Stark shift of methanesulfenic acid at 30 kV/cm

Treat methanesulfenic acid (SMILES CSO), with the dihedral C–S–O–H near 90°, as a rigid rotor with principal axes a, b and c, ignoring nuclear spin and any torsion or inversion (whose tunnelling can average away a component of a real dipole). Its calculated dipole (B3LYP/def2-SVPD) is 1.24 D along the a axis, 0.88 D along the b axis and 1.38 D along the c axis. With no angular momentum about the field, a state is a function of the field's direction n = (x, y, z) in the frame (a, b, c). In GHz, with its rounded rotational constants, a coupling of 0.5034 per D·kV/cm and L = −i n×∇ on the unit sphere,

H = 20.5 L_x² + 7.86 L_y² + 6.01 L_z² − 18.7x − 13.3y − 20.8z.

Bound its lowest eigenvalue E, and how well 30 kV/cm orients the dipole. All claims are about this model, not about experiment.

Bounds, including derived ones and any figure marked "at least", are rounded outwards (lower ones down, upper ones up), and the field term's minimum is rounded down. Gaps and percentages come from the printed bounds.

The field term alone gives E ≥ −30.9713. To use the kinetic energy, take Barta's bound E ≥ min Hψ/ψ with ψ = exp(k·n). The linear part of this local energy is (13.87k_x − 18.7)x + (26.51k_y − 13.3)y + (28.36k_z − 20.8)z, and the rest is −20.5(n×k)_x² − 7.86(n×k)_y² − 6.01(n×k)_z². Cancelling the linear part, with k ≈ (1.35, 0.502, 0.733), proves E ≥ −28.6. The better choice k = (0.68, 0.318, 0.48) has

Hψ/ψ ≈ −9.268x − 4.87y − 7.187z − 2.419x² + 2.599xy + 5.131xz − 7.502y² + 6.258yz − 5.708z².

Add 9.91(x² + y² + z² − 1), which is zero, and complete the squares:

7.491(x + 0.1735y + 0.3425z − 0.6186)² + 2.182(y + 1.23z − 0.7474)² + 0.02276(z − 0.02714)² − 13.996.

Done in exact fractions, this gives E ≥ −14.00.

From above, k = (0.9, 0.4, 0.6) has |⟨n⟩| = coth 2|k| − 1/(2|k|) = 0.586487, with |k| = 1.15326, and energy (0.586487/1.15326)(6.935·0.9² + 13.255·0.4² + 14.18·0.6² − 18.7·0.9 − 13.3·0.4 − 20.8·0.6). Hence E ≤ −11.07.

For a convergent ladder, keep the spherical harmonics up to J, and within the rest replace the field term by its minimum, about −30.9713. That lowers H and leaves only shell J + 1 coupled; higher shells lie above 6.01(J + 2)(J + 3) − 30.9713. At J = 0 the coupled levels solve E = −18.7²/[3(−17.10 − E)] − 13.3²/[3(−4.46 − E)] − 20.8²/[3(−2.61 − E)], and the bound is the least of all these.

J | lower | Ritz (upper) | gap/|E| | time
0 | −25 | 0 | 223% | 4 ms
1 | −12.1 | −10.1 | 18% | 4 ms
2 | −11.202 | −11.161 | 0.37% | 5 ms
3 | −11.19094 | −11.19056 | 0.0034% | 8 ms
4 | −11.190875 | −11.190873 | 1.8×10⁻⁵% | 6 ms
5 | −11.190875 | −11.190874 | 8.9×10⁻⁶% | 8 ms

So the exponentials miss E by 25% from below and 1.1% from above, and the ladder passes them at J = 1 and J = 2. Second-order perturbation theory, −(18.7²/13.87 + 13.3²/26.51 + 20.8²/28.36)/3 = −15.71, is too low by at least 4.5. Harmonic libration about the field, with quanta 21.25 and 30.93, gives half their sum less 30.9713, or −4.88, too high by at least 6.3. Taken alone, the dipole along a gives [−6.3825, −6.3824], the dipole along b gives [−2.1095, −2.1094] and the dipole along c gives [−4.5780, −4.5779]; their sum is too low by at least 1.8.

E is concave in the field, and its slope against the relative field is −√(18.7² + 13.3² + 20.8²)⟨cos⟩, for the angle between dipole and field. At 29.7 and 30.3 kV/cm it is at least −11.01422 and −11.36821, against at most −11.19087 midway. So (−11.01422 + 11.19087)/0.01 ≤ √(18.7² + 13.3² + 20.8²)⟨cos⟩ ≤ (−11.19087 + 11.36821)/0.01, and for methanesulfenic acid ⟨cos⟩ lies in [0.5703, 0.5726]. The last Ritz state has ⟨n⟩ = (0.461, 0.206, 0.305), uncertified, for a dipole along (0.604, 0.429, 0.672). The next eigenvalue of this H, 13.87 above E without a field, lies in [11.57044, 11.57045] by the last row's matrices, which is 22.7613 to 22.7614 above it.

Gaps and ratios use the printed bounds unless stated. Intermediate decimals and uncertified values are each rounded from full precision. The comparisons with E use the table's best bounds, which are tighter than the worked exponentials'.